Three qubits on a triangle with Heisenberg exchange, and one mode with rotating-wave coupling

With Pauli matrices X, Y, Z and an untruncated oscillator a, in units of a's quantum,
H = X₁X₂ + Y₁Y₂ + Z₁Z₂ + X₁X₃ + Y₁Y₃ + Z₁Z₃ + X₂X₃ + Y₂Y₃ + Z₂Z₃ + a†a + [(0.6(X₁ + X₂ + X₃) − 0.6i(Y₁ + Y₂ + Y₃))a† + h.c.].
Bound the ground energy E from below, by sums of squares and by constraints on the ground state's moments.

Bounds are rounded outwards (lower ones down, upper ones up). Gaps and percentages come from the printed numbers.

H is real and commutes with Z₁Z₂Z₃(−1)^(a†a) and permutations of the qubits. A Ritz state with up to 2 quanta gives E ≤ −3.79999999, which is S ≈ 0.800 below the uncoupled level at −3.000. Dropping the square A†A with A = 0.6(X₁ + X₂ + X₃) − 0.6i(Y₁ + Y₂ + Y₃) + a leaves −2.16 − 0.72(Z₁ + Z₂ + Z₃) + 0.28(X₁X₂ + Y₁Y₂ + X₁X₃ + Y₁Y₃ + X₂X₃ + Y₂Y₃) + Z₁Z₂ + Z₁Z₃ + Z₂Z₃, so E ≥ −4.4400, a gap of 0.80 S.

Any other squares A†A may be dropped too, if what remains acts on the qubits alone. Letting A combine a, a† and qubit operators of the same symmetry gives −3.9900, closing 70% of that gap. Further terms in A, the best pair first, with the runners-up in brackets:
Z₁Z₂Z₃a and Z₁Z₂Z₃a†: −3.80000001, 99.999997% closed (in their place, the pair with (Z₁a + Z₂a + Z₃a) would reach about −3.98996511 and that with (X₁X₂Z₃a + X₁Z₂X₃a + Z₁X₂X₃a) −3.98996617).

Pruned and rounded, such a certificate is H = R + Σ Qᵢⱼvᵢ†vⱼ, with Q positive semidefinite and given by its lower triangle:
v = (X₁ + X₂ + X₃, i(Y₁ + Y₂ + Y₃), X₁Z₂Z₃ + Z₁X₂Z₃ + Z₁Z₂X₃, iY₁Y₂Y₃, a, a†, Z₁Z₂Z₃a, Z₁Z₂Z₃a†),
Q = [0.479; −0.13, 0.091; 0.202, −0.065, 0.43; −0.042, −0.009, 0.096, 0.049; 0.514, −0.196, 0.123, −0.057, 0.646; 0.086, 0.007, −0.087, −0.057, 0.097, 0.075; −0.031, −0.023, −0.247, −0.063, 0.073, 0.06, 0.191; −0.031, −0.013, 0.15, 0.063, −0.06, −0.073, −0.097, 0.088].
Expanding reproduces H's terms with oscillators, here up to adjoints and relabelling:
X₁a: 0.514 + 0.086 = 0.6
iY₁a: 0.196 + 0.007 + 0.247 + 0.15 = 0.6
a†a: 0.646 + 0.075 + 0.191 + 0.088 = 1
X₁X₂X₃a: 0.063 − 0.063 = 0
X₁Z₂Z₃a: −0.023 − 0.013 + 0.123 − 0.087 = 0
iY₁Y₂Y₃a: 0.057 − 0.057 = 0
iY₁Z₂Z₃a: 0.031 − 0.031 = 0
a²: 0.097 − 0.097 = 0
Z₁Z₂Z₃a²: −0.06 + 0.06 = 0
Z₁Z₂Z₃a†a: 2·0.073 − 2·0.073 = 0
What remains is R = −3.212 − 0.26(Z₁ + Z₂ + Z₃) + 0.042(X₁X₂ + X₁X₃ + X₂X₃) − 0.024(Y₁Y₂ + Y₁Y₃ + Y₂Y₃) + 0.596(Z₁Z₂ + Z₁Z₃ + Z₂Z₃) + 0.068(X₁X₂Z₃ + X₁Z₂X₃ + Z₁X₂X₃) − 0.084(Y₁Y₂Z₃ + Y₁Z₂Y₃ + Z₁Y₂Y₃) − 0.244Z₁Z₂Z₃, whose lowest eigenvalue gives E ≥ −3.828. This short version closes 96% of the first gap.

Allowing every A that is linear in the oscillator is the same as minimizing ⟨H⟩ over moments of degree 2 with all ⟨A†A⟩ ≥ 0, and gives −3.80000001. An eigenstate also has ⟨[H, O]⟩ = 0.
A ground state has ⟨O†[H, O]⟩ ≥ 0 as well, since O cannot lower its energy. One case limits the fourth moment:
O = a²: ⟨1.2(X₁a†²a + X₂a†²a + X₃a†²a) − 1.2i(Y₁a†²a + Y₂a†²a + Y₃a†²a) + 2a†²a²⟩ ≤ 0.

With O running over the products whose commutator fits the degree, and ⟨Oᵢ†[H, Oⱼ]⟩ a positive matrix, these constraints leave the bound at −3.80000001, a gap of 2.5e-8 S, both at degree 2 (35 moments, 80 ms) and at degree 4 (83 moments, 2 s). The solver's residuals are bounded with the ground state's ‖aᵏψ‖ ≤ 3.6ᵏ, which follows from taking those powers for O. Maximizing ⟨H⟩ under all the constraints gives E ≤ −3.7965 with no trial state.

With ⟨H⟩ held below the Ritz bound, the squares and commutators of degree 4, with the limits on fourth moments, enclose these moments of the equal mixture of ground states:
moment | optimum with squares of degree 2 (uncertified) | proved
⟨X₁X₂⟩ | −0.333 | [−0.3334, −0.3333]
⟨Y₁Y₂⟩ | −0.333 | [−0.3334, −0.3333]
⟨Z₁Z₂⟩ | −0.333 | [−0.3334, −0.3333]
⟨X₁a⟩ | −0.154 | [−0.1539, −0.1538]
⟨iY₁a⟩ | −0.154 | [−0.1539, −0.1538]
⟨a²⟩ | within 1e-4 of 0 | [−0.0001, 0.0001]
⟨a†a⟩ | 0.308 | [0.3076, 0.3077]